Band minimum with Rashba spin–orbit coupling, in a centred rectangular lattice with plane group cm

A spin-½ particle in the infinite plane has H = p² + 0.3 p₁σy − 0.3 p₂σx + V, where p₁ and p₂ are the components of −i∇ along ∇x and across it (on the side of ∇y), and

V = 0.8 C₁ − 0.8 C₂ − 0.4 C₃
C₁ = cos x cos y
C₂ = cos x sin y
C₃ = cos 2y

The coordinates are the phases bᵢ·r of the conventional cell's reciprocal basis, so ∇² = ∂x² + 2∂y², with energies in units of ħ²b₁²/2m. Reciprocal vectors G = (h, j) have integer entries with h + j even, and |G|² = h² + 2j². Bound its least energy E₁ over all Bloch vectors.

Bounds are rounded outwards (lower ones down, upper ones up), and squared distances are rounded up. Percentages come from the printed numbers.

Term by term V ≥ −(0.8×1 + 0.8×1 + 0.4×1) = −2, and subdividing the cell proves V ≥ v = −1.34. First bound E₀, the least energy of p² + V, whose eigenfunction is positive and so fully symmetric.

function | t = p² | mean square
f₁ = 1 | 0 | 1
f₂ = cos x cos y | 3 | 1/4
f₃ = cos x sin y | 3 | 1/4
f₄ = cos 2x | 4 | 1/2
f₅ = cos 2y | 8 | 1/2
f₆ = sin 2y | 8 | 1/2
f₇ = cos 2x cos 2y | 12 | 1/4
f₈ = cos 2x sin 2y | 12 | 1/4
f₉ = cos x cos 3y | 19 | 1/4

C₁f₁ = f₂
C₂f₁ = f₃
C₃f₁ = f₅
Vf₁ = 0.8 f₂ − 0.8 f₃ − 0.4 f₅
C₁f₂ = (1/4) f₁ + (1/4) f₄ + (1/4) f₅ + (1/4) f₇
C₂f₂ = (1/4) f₆ + (1/4) f₈
C₃f₂ = (1/2) f₂ + (1/2) f₉
Vf₂ = 0.2 f₁ − 0.2 f₂ + 0.2 f₄ + 0.2 f₅ − 0.2 f₆ + 0.2 f₇ − 0.2 f₈ − 0.2 f₉

Orthogonal to f₁ and f₂, p² + V ≥ t + v ≥ 3 − 1.34 = 1.66. So E = −0.159 is a lower bound if the Schur complement of p² + V − E on f₁ and f₂ is nonnegative. Each other function lowers that by at most the product of its couplings over t + v − E, which leaves [[a, b], [b, c]], with
a = 0.159 − 0.16/1.819 − 0.08/6.819 ≥ 0.0593
c = 0.73975 − 0.02/2.819 − 0.04/6.819 − 0.02/10.819 − 0.01/17.819 ≥ 0.7243
|b| = |0.2 + 0.04/6.819| ≤ 0.2059
As a > 0 and ac ≥ b², E₀ ≥ −0.159. From above, f₁ + u f₂ has energy (0.4 u + 0.7 u²)/(1 + 0.25 u²), and u = −0.28 gives E₀ ≤ −0.056. More functions give −0.11576 ≤ E₀ ≤ −0.11575.

Without V the least energy is min [p² − 0.3 |p|] = −0.0225, so E₁ ≥ −1.3625. Multiplying the minimizing spinor plane wave by that eigenfunction gives E₁ ≤ E₀ − 0.0225 ≤ −0.1382. Completing squares, H = (p₁ + 0.15σy)² + (p₂ − 0.15σx)² − 0.045 + V. A gauge field, even a matrix one, can't bring the kinetic energy below that of the spinor's modulus, so this diamagnetic inequality gives E₁ ≥ E₀ − 0.045 ≥ −0.1608. Or give a share s of p² to the spin terms and the rest to V, and add the two parts' least energies. These rows include the best of s = 0.1, 0.2, …, 0.9:

s | spin part ≥ | lattice part ≥ | E₁ ≥
0.1 | −0.2250 | −0.1284 | −0.3534
0.3 | −0.0750 | −0.1640 | −0.2390
0.5 | −0.0450 | −0.2258 | −0.2708

V's symmetries, with the spin turned to match, and time reversal leave 1/4 of the zone, a quadrilateral with corners Γ = (0, 0), (1, 0), (1, 1/4) and (0, 3/4). Keep 86 spinor waves, and use H ≥ p² − 0.3 |p| − 1.34 on the rest, with |p| ≥ |G| − max |k|, in a Schur complement at energy 1.2, to get a lower matrix. Cut the domain into cells, and let μ be the lower matrix's least eigenvalue at k, which is at most the lowest band there. For any point c, μ − |k − c|² is concave in k, so its least value at the corners bounds the whole cell. With rounded entries, eight triangles give E₁ ≥ −0.1552:

corners | μ there | c | squared distance to c | least difference
Γ, (1/4, 1/4), (0, 3/8) | −0.1191, −0.0667, −0.0117 | (0.04, 0.12) | 0.0304, 0.0779, 0.1317 | −0.1495
Γ, (1/2, 1/8), (1/4, 1/4) | −0.1191, −0.0053, −0.0667 | (0.13, 0.07) | 0.0267, 0.1430, 0.0792 | −0.1483
Γ, (1, 0), (1/2, 1/8) | −0.1191, 0.5099, −0.0053 | (0.19, 0) | 0.0361, 0.6561, 0.1274 | −0.1552
(0, 3/8), (1/2, 1/2), (0, 3/4) | −0.0117, 0.2801, 0.4488 | (0, 3/8) | 0, 0.2813, 0.2813 | −0.0117
(1/4, 1/4), (1/2, 1/8), (1/2, 1/2) | −0.0667, −0.0053, 0.2801 | (0.29, 0.23) | 0.0024, 0.0662, 0.1899 | −0.0715
(1/4, 1/4), (1/2, 1/2), (0, 3/8) | −0.0667, 0.2801, −0.0117 | (0.2, 0.28) | 0.0043, 0.1868, 0.0581 | −0.0710
(1/2, 1/8), (1, 0), (1, 1/4) | −0.0053, 0.5099, 0.4488 | (1/2, 1/8) | 0, 0.2813, 0.2813 | −0.0053
(1/2, 1/8), (1, 1/4), (1/2, 1/2) | −0.0053, 0.4488, 0.2801 | (1/2, 1/8) | 0, 0.2813, 0.2813 | −0.0053

Ritz's value at about (0.150, 0), found by the bisection below, gives E₁ ≤ −0.140420. The slack is the distance to the best upper bound, as a share of E₀ − E₁ ≈ 0.0247. Now bisect the worst cell repeatedly, each half keeping its parent's bound if that is better. Here the corner values and distances aren't rounded.

method | E₁ ≥ | slack | time
diamagnetic | −0.1608 | 83% | –
sharing, s = 0.3 | −0.2390 | 399% | –
two triangles | −0.2225 | 332% | 15 ms
eight triangles | −0.1535 | 53% | 91 ms
30 triangles | −0.14096 | 2.2% | 0.4 s
120 triangles | −0.140421 | 0.0040% | 1.7 s

So −0.140421 ≤ E₁ ≤ −0.140420. At Γ the band is at least −0.1191, so the minimum isn't there. The spin terms gain between 1.09 and 1.10 times what they do without V. At other couplings:

spin–orbit terms times | E₀ − E₁ | without V | a near-best k
0.5 | [0.0061, 0.0062] | 0.0056 | (0.07, 6×10⁻⁵)
1 | [0.0246, 0.0247] | 0.0225 | (0.15, 0)
1.5 | [0.0556, 0.0557] | 0.0506 | (0.23, 0.0001)